Testing whether energies add for a Coulomb-plus-quadratic potential in five dimensions

(a) A particle in five dimensions has H = −∇² + V with V = 9r² − 4/r (ħ²/2m = 1). E₀ is its lowest energy with angular momentum ℓ = 1. Writing ψ = rYf(r), with Y a spherical harmonic, makes f a radial function in 7 dimensions, with ∇²f = f″ + 6f′/r and weight r⁶. Let e₁ and e₂ be the corresponding energies with V replaced by V₁ = −4/r and by V₂ = 9r². Prove or refute the claim E₀ ≥ e₁ + e₂.
(b) As in (a), with V = 9r² − 16/r and V₁ = −16/r.

Bounds are rounded outwards (lower ones down, upper ones up). Percentages and bounds on e₁ + e₂ come from the rounded numbers as printed.

(a) Adding the two Hamiltonians counts the kinetic energy twice, so the claim is not automatic. For real W(r), integrating ‖f′ + Wf‖² by parts gives H = A†A + U, with A = d/dr + W and U = V + div W − W², where div W = W′ + 6W/r (it is enough to treat f that vanish near r = 0). As A†A ≥ 0, H ≥ inf U, and a number lies under U if the difference can be written with no negative term.

For V₁. With W = a, U = −a² + (6a − 4)/r, and inf U is largest near a = 0.667. For W = 2/3,
  div W = 4/r and W² = 4/9
  U = −4/9
so e₁ ≥ −4/9 > −0.45.

For V₂. With W = ar, U = (9 − a²)r² + 7a, and inf U is largest near a = 3.00. For W = 3r,
  div W = 21 and W² = 9r²
  U = 21
so e₂ ≥ 21.

For V. The state f = e^(−a²r²/2) has ⟨rⁿ⁺²⟩/⟨rⁿ⟩ = (n + 7)/(2a²) and ⟨r⟩ = 16/(5√π·a), and kinetic energy 7a²/2. So ⟨H⟩ = 7a²/2 + 63/(2a²) − 64a/(15√π), which has a minimum near a = 1.82, and a = 7/4 gives E₀ ≤ 343/32 + 72/7 − 112/(15√π) < 16.80.

So E₀ ≤ 16.80 < 20.55 ≤ e₁ + e₂, and the claim is false. Numerically (uncertified) e₁ ≈ −0.444, e₂ ≈ 21.000 and E₀ ≈ 16.702, so the sum is off by 33% of the kinetic energy (11.7).

(b) For V₁. With W = a, U = −a² + (6a − 16)/r, and inf U is largest near a = 2.67. For W = 8/3,
  div W = 16/r and W² = 64/9
  U = −64/9
so e₁ ≥ −64/9 > −7.12.

For V₂. With W = ar, U = (9 − a²)r² + 7a, and inf U is largest near a = 3.00. For W = 3r,
  div W = 21 and W² = 9r²
  U = 21
so e₂ ≥ 21.

For V. Take f = φ = r e^(−11r/2), so that f′/φ = 1/r − 11/2. Averaging over the normalized φ², ⟨rⁿ⁺¹⟩/⟨rⁿ⟩ = (n + 9)/11, so ⟨1/r²⟩ = 121/56, ⟨1/r⟩ = 11/8 and ⟨r²⟩ = 90/121. Then
  kinetic = ⟨121/4 − 11/r + 1/r²⟩ = 121/4 − 121/8 + 121/56 = 121/7
  potential = ⟨9r² − 16/r⟩ = 810/121 − 22 = −1852/121
and E₀ ≤ 121/7 − 1852/121 = 1677/847 < 1.98.

So E₀ ≤ 1.98 < 13.88 ≤ e₁ + e₂, and the claim is false. Numerically (uncertified) e₁ ≈ −7.111, e₂ ≈ 21.000 and E₀ ≈ 1.879, so the sum is off by 69% of the kinetic energy (17.5).